Bounds on the magnetization curve of the mixed-spin (1, 1/2) Heisenberg antiferromagnet on a modulated square lattice, J = (1/2, 1, 1, 1/4)

Spins 1 (A sites) and 1/2 (B sites) sit on an infinite square lattice with a periodic pattern of couplings. Its 2D cell has two sites (A, B), and A(1,0) is A shifted by (1,0) cells. Each cell's four bonds form four symmetry classes:
class 1, J₁ = 1/2: A–A(1,0) (making chains)
class 2, J₂ = 1: A–B(0,−1) (making dimers)
class 3, J₃ = 1: B–B(1,0) (making chains)
class 4, J₄ = 1/4: A–B (making dimers)
H = Σ J Sᵢ·Sⱼ − h Σ Sᶻᵢ counts each bond once, with ħ = 1. Bound the ground-state energy per site e at every h ≥ 0, and the field h* at which all spins become polarized.

Decimal bounds and ranges are rounded outwards (lower ends down, upper ends up). Gaps and the trial energy's size come from the rounded bounds.

Let c₁, c₂, c₃, c₄ be the mean of ⟨S·S⟩ over each class, and m that of ⟨Sᶻ⟩, which by site letter is m = (1/2)m(A) + (1/2)m(B). Then e = (1/4)c₁ + (1/2)c₂ + (1/2)c₃ + (1/8)c₄ − hm. A piece with total spin T has Tᶻ ≤ T, so any rising line under its levels, plotted against T, is an operator inequality in Tᶻ. Averaged over the piece's symmetry copies, it holds for these means in any state. S₁, S₂, … are a piece's spins as listed, and a sum of spins shares its letter with its quantum number.

The bond A–A(1,0) has levels −2, −1, 1 at T = 0, 1, 2, so c₁ ≥ max[−2, 2m(A) − 2, 4m(A) − 3].
The bond B(0,−1)–A has levels −1, 1/2 at T = 1/2, 3/2, so c₂ ≥ max[−1, (3/2)m(A) + (3/2)m(B) − 7/4].
The bond B–B(1,0) has levels −3/4, 1/4 at T = 0, 1, so c₃ ≥ max[−3/4, 2m(B) − 3/4].
The bond B–A likewise gives c₄ ≥ max[−1, (3/2)m(A) + (3/2)m(B) − 7/4].
(a) On the square {B(0,−1), A(1,0), B(1,−1), A} (opposite corners first), K = S₁+S₂, L = S₃+S₄ and T = K+L give K·L = (1/2)T(T+1) − (1/2)L(L+1) − (1/2)K(K+1). Its lowest level for each T is −15/4, −11/4, −3/4, 9/4 at T = 0, 1, 2, 3, and Tᶻ averages to 2m(A) + 2m(B). So
  c₁ + 2c₂ + c₃ ≥ max[−15/4, 2m(A) + 2m(B) − 15/4, 4m(A) + 4m(B) − 19/4, 6m(A) + 6m(B) − 27/4].
(b) On the three-arm star {B, B(1,0), B(−1,0), A}, K = S₂+S₃+S₄ and T = S₁+K give S₁·K = (1/2)T(T+1) − (1/2)K(K+1) − 3/8. Its lowest level for each T is −1, −3/2, 1 at T = 1/2, 3/2, 5/2, and Tᶻ averages to m(A) + 3m(B). So
  2c₃ + c₄ ≥ max[−3/2, (5/2)m(A) + (15/2)m(B) − 21/4].

Minimizing e under these, with c₁ ≤ 1, c₂ ≤ 1/2, c₃ ≤ 1/4, c₄ ≤ 1/2, |m(A)| ≤ 1 and |m(B)| ≤ 1/2, gives a broken line:
h | optimal c₁, c₂, c₃, c₄ | optimal m(A), m(B) | e ≥
0 to 1 | −3/2, −1, −1/4, −1 | −1/4, 1/4 | −9/8
1 to 2 | −1/2, −1, −1/4, −1 | 1/4, 1/4 | −7/8 − (1/4)h
2 to 31/8 | 1/5, −2/5, −11/20, −2/5 | 4/5, 1/10 | −19/40 − (9/20)h
above 31/8 | 1, 1/2, 1/4, 1/2 | 1, 1/2 | 11/16 − (3/4)h
As e is concave in h, and its slope is at least −3/4, only the corners need proof, each by a positive combination of the inequalities:
  h = 0: e = (1/4)(c₁ + 2c₂ + c₃) + (1/8)(2c₃ + c₄) ≥ −15/16 − 3/16 = −9/8
  h = 1: e = (1/4)(c₁ + 2c₂ + c₃ − 2m(A) − 2m(B)) + (1/8)(2c₃ + c₄) ≥ −15/16 − 3/16 = −9/8
  h = 2: e = (1/4)(c₁ + 2c₂ + c₃ − 4m(A) − 4m(B)) + (1/8)(2c₃ + c₄) ≥ −19/16 − 3/16 = −11/8
  h = 31/8: e = (1/4)(c₁ − 4m(A)) + (1/4)(2c₂ − 3m(A) − 3m(B)) + (1/2)(c₃ − 2m(B)) + (1/16)(2c₄ − 3m(A) − 3m(B)) ≥ −3/4 − 7/8 − 3/8 − 7/32 = −71/32

Trial states give upper bounds. In the cone state the spins have azimuth 0° at A, 180° at B, advancing by 180° and 0° per cell along the axes, and one polar angle θ. So e ≤ −(11/16) sin²θ + (11/16) cos²θ − (3/4)h cos θ, which is least at cos θ = (3/11)h, up to 1.
State 1 has all spins up: c₁ = 1, c₂ = 1/2, c₃ = 1/4, c₄ = 1/2 and m = 3/4, so e ≤ 11/16 − (3/4)h.

The pieces are added one at a time below. Gaps are relative to 0.687, the size of the trial energy at h = 0. The last column is what the inequalities allow once e is at most the trial energy, before that is rounded.
h | e ≥ from bonds | with (a) | with (b) | e ≤ | gap | m over its saturated value
0 | −1.500 | −1.250 | −1.125 | −0.687 (cone) | 64% | ≤ 0.46
1 | −1.500 | −1.250 | −1.125 | −0.789 (cone) | 49% | ≤ 0.67
2 | −1.750 | −1.500 | −1.375 | −1.096 (cone) | 41% | ≤ 0.80
3 | −2.000 | −1.855 | −1.825 | −1.607 (cone) | 32% | 0.32 to 0.94

Above h = 31/8 the lower bound equals the polarized state's energy, so h* ≤ 31/8 = 3.875. The cone is lower than that state up to h = 11/3. Small tilts εu, with u = −1, 2 on A, B and reversed with each step along the first axis, do better. As Σ(uᵢ − uⱼ)² is 4, 9, 16 and 9 by class, they change a cell's energy by ε²/2 times hΣSᵢuᵢ² − ΣJSᵢSⱼ(uᵢ − uⱼ)² = 3h − 93/8, which is negative for h < 31/8. So h* = 31/8 exactly.